Three lower bounds compared for a quadratic-plus-quartic potential in five dimensions

(a) A particle in five dimensions has H = −∇² + V with V = 2r⁴ − r²/2 (ħ²/2m = 1). E₀ is its lowest energy with angular momentum ℓ = 1. Bound E₀ by a solvable potential, by a factorization and by Temple's inequality.
(b) As in (a), with V = 9r⁴ − r²/2.

Bounds are rounded outwards (lower ones down, upper ones up). Gaps, percentages and ratios of misses come from the rounded numbers as printed.

(a) Writing ψ = rYf(r), with Y a spherical harmonic, makes f a radial function in 7 dimensions, with ∇²f = f″ + 6f′/r and weight r⁶.

The harmonic potential V₀ = 25r²/4 has levels eₙ = (5/2)(4n + 7). Since
  V − V₀ + 23/4 = 2r⁴ − 27r²/4 + 23/4 = 2(r² − 27/16)² + 7/128 ≥ 0
min–max gives E₀ ≥ 35/2 − 23/4 = 47/4.

For real W(r), integrating ‖f′ + Wf‖² by parts gives H = A†A + U, with A = d/dr + W and U = V + div W − W², where div W = W′ + 6W/r (it is enough to treat f that vanish near r = 0). As A†A ≥ 0, E₀ ≥ inf U, and a number lies under U if the difference can be written with no negative term. With W = br² + a, U = (2 − b²)r⁴ − (2ab + 1/2)r² + 8br − a² + 6a/r, and inf U is largest near a = 0.938 and b = 1.39. For W = 11r²/8 + 15/16,
  div W = 11r + 45/(8r) and W² = 121r⁴/64 + 165r²/64 + 225/256
  U = 7r⁴/64 − 197r²/64 + 11r − 225/256 + 45/(8r)
  r(U − 51/4) = 7r⁵/64 − 197r³/64 + 11r² − 3489r/256 + 45/8 = (r − 1)²[(7/64)r(r − 2)² + (21/32)(r − 17/7)² + 23/56] + (r − 593/512)² + 607/262144 ≥ 0
so E₀ ≥ 51/4 = 12.75.

Let E₁ be the next level in this sector. The harmonic potential V₀ = 9r² has levels eₙ = 3(4n + 7). Since
  V − V₀ + 34/3 = 2r⁴ − 19r²/2 + 34/3 = 2(r² − 19/8)² + 5/96 ≥ 0
min–max gives E₁ ≥ 33 − 34/3 = 65/3. If E₁ ≥ ρ, then (H − E₀)(H − ρ) ≥ 0, so a state of mean energy η < ρ and variance σ² gives Temple's bounds η − σ²/(ρ − η) ≤ E₀ ≤ η.

For f = φ = e^(−5r²/4), (H − 35/2)f = (2r⁴ − 27r²/4)φ. Averaging over the normalized φ², ⟨rⁿ⁺²⟩/⟨rⁿ⟩ = (n + 7)/5, so ⟨r²⟩ = 7/5, ⟨r⁴⟩ = 63/25, ⟨r⁶⟩ = 693/125 and ⟨r⁸⟩ = 9009/625. Then
  (f, (H − 35/2)f) = ⟨2r⁴ − 27r²/4⟩ = 126/25 − 189/20 = −441/100
  ‖(H − 35/2)f‖² = ⟨4r⁸ − 27r⁶ + 729r⁴/16⟩ = 36036/625 − 18711/125 + 45927/400 = 227871/10000
so η = 35/2 − 441/100 = 1309/100 and σ² = 227871/10000 − (441/100)² = 3339/1000. Thus E₀ ≥ 1309/100 − (3339/1000)/(65/3 − 1309/100) > 12.70.

So 12.75 ≤ E₀ ≤ 13.09, a gap of 2.6% of the height above the bottom of the well (13.0). Numerically (uncertified) E₀ ≈ 12.973. On the same scale the lower bounds 11.75, 12.75 and 12.70 miss it by 9.4%, 1.7% and 2.1%, and the upper by 0.90%. Here the factorization comes 0.273/0.223 ≈ 1.2 times closer than Temple's inequality.

(b) The harmonic potential V₀ = 16r² has levels eₙ = 4(4n + 7). Since
  V − V₀ + 38/5 = 9r⁴ − 33r²/2 + 38/5 = 9(r² − 11/12)² + 3/80 ≥ 0
min–max gives E₀ ≥ 28 − 38/5 = 102/5.

With W = br² + a, U = (9 − b²)r⁴ − (2ab + 1/2)r² + 8br − a² + 6a/r, and inf U is largest near a = 1.28 and b = 2.95. For W = 35r²/12 + 4/3,
  div W = 70r/3 + 8/r and W² = 1225r⁴/144 + 70r²/9 + 16/9
  U = 71r⁴/144 − 149r²/18 + 70r/3 − 16/9 + 8/r
  r(U − 65/3) = 71r⁵/144 − 149r³/18 + 70r²/3 − 211r/9 + 8 = (r − 1)²[(r − 2)²(71r/144 + 23/24) + 2(r − 79/64)² + 1211/10240] + (1681/960)(r − 31/41)² ≥ 0
so E₀ ≥ 65/3 > 21.66.

The harmonic potential V₀ = 25r² has levels eₙ = 5(4n + 7). Since
  V − V₀ + 145/8 = 9r⁴ − 51r²/2 + 145/8 = 9(r² − 17/12)² + 1/16 ≥ 0
min–max gives E₁ ≥ 55 − 145/8 = 295/8.

For f = φ = e^(−9r²/4), (H − 63/2)f = (9r⁴ − 83r²/4)φ. Averaging over the normalized φ², ⟨rⁿ⁺²⟩/⟨rⁿ⟩ = (n + 7)/9, so ⟨r²⟩ = 7/9, ⟨r⁴⟩ = 7/9, ⟨r⁶⟩ = 77/81 and ⟨r⁸⟩ = 1001/729. Then
  (f, (H − 63/2)f) = ⟨9r⁴ − 83r²/4⟩ = 7 − 581/36 = −329/36
  ‖(H − 63/2)f‖² = ⟨81r⁸ − 747r⁶/2 + 6889r⁴/16⟩ = 1001/9 − 6391/18 + 48223/144 = 13111/144
so η = 63/2 − 329/36 = 805/36 and σ² = 13111/144 − (329/36)² = 4879/648. Thus E₀ ≥ 805/36 − (4879/648)/(295/8 − 805/36) = 91301/4180 > 21.84.

So 21.84 ≤ E₀ ≤ 22.37, a gap of 2.4% of the height above the bottom of the well (22.1). Numerically (uncertified) E₀ ≈ 22.140. On the same scale the lower bounds 20.40, 21.66 and 21.84 miss it by 7.9%, 2.2% and 1.4%, and the upper by 1.0%. Here Temple's inequality comes 0.48/0.3 = 1.6 times closer than the factorization.